A Delsarte–Yudin test of 4 mutually unbiased bases in dimension 13 as a ground state of 1/(r² + 2) on ℂP¹²

N = 52 pure states of a system with 13 levels act as classical particles. Unit vectors x and y have the distance r = √(1 − |⟨x,y⟩|²). The energy E sums 1/(r² + 2) over all 1326 pairs, and E₀ is its minimum. The candidate is 4 of the 14 mutually unbiased bases that are known to exist here.

Bounds are rounded outwards (lower ones down, upper ones up). Unlike other decimals, differences from a bound (also as percentages) use its printed value.

A vector is orthogonal to the 12 others of its basis, and has squared overlap 1/13 with the 39 in other bases.

With t = |⟨x,y⟩|², a pair has f(t) = 1/(3 − t). The zonal polynomials of ℂP¹² are P₁ = (13t − 1)/12, P₂ = (105t² − 28t + 1)/78, P₃ = (680t³ − 360t² + 45t − 1)/364, … Decimals are calculated from unrounded values, and then rounded.
t | partners n | f | P₁ | P₂ | P₃
0 | 12 | 1/3 | −1/12 | 1/78 | −1/364
1/13 | 39 | 13/38 | 0 | −15/2197 | 352/199927
So E/N = ½ Σ n f = 659/76. The candidate's structure factors S_k = 1 + Σ n P_k are S₁ = 0, S₂ = 150/169, S₃ = 15928/15379, so it's a 1-design. Any configuration's S_k are sums of squares, and for h = Σ c_k P_k,
2E/N = 52c₀ − h(1) + Σ n (f − h) + Σ_(k≥1) c_k S_k.
A bound needs h ≤ f and c₁, c₂, … ≥ 0.

Interpolating f at its own 0, 1/13, 1/13 gives Newton coefficients 1/3, 13/114, 169/4332, and h = 865/2527 + (607/5415) P₁ + (2197/75810) P₂. It proves E₀/N ≥ 8.65819, and misses the candidate by (c₂S₂)/2 ≈ 0.0129.

With S₁ = 0 the 51 partners have the mean t = 1/17, so Jensen's inequality suggests a tangent there. At t = 1/17, f = 17/50 and f′ = 289/2500, so the tangent is h = 5559/16250 + (867/8125) P₁. The slack f − h = (289/2500)(t − 1/17)²/(3 − t) is nonnegative on [0, 1). Hence E₀/N ≥ (52c₀ − h(1))/2 = (52 × 5559/16250 − 561/1250)/2, and
8.67000 ≤ E₀/N ≤ 8.67106.

These bounds differ by 0.00106, which is 1.8% of the 0.0580 saved over random positions. Of the slack, 76.0% comes from t = 0 and 24.0% from t = 1/13. The candidate is not a ground state: numerical descent reaches a verified E/N ≤ 8.67004, which is below the candidate's E/N by 0.00101, or 95% of the gap. So 8.67000 ≤ E₀/N ≤ 8.67004.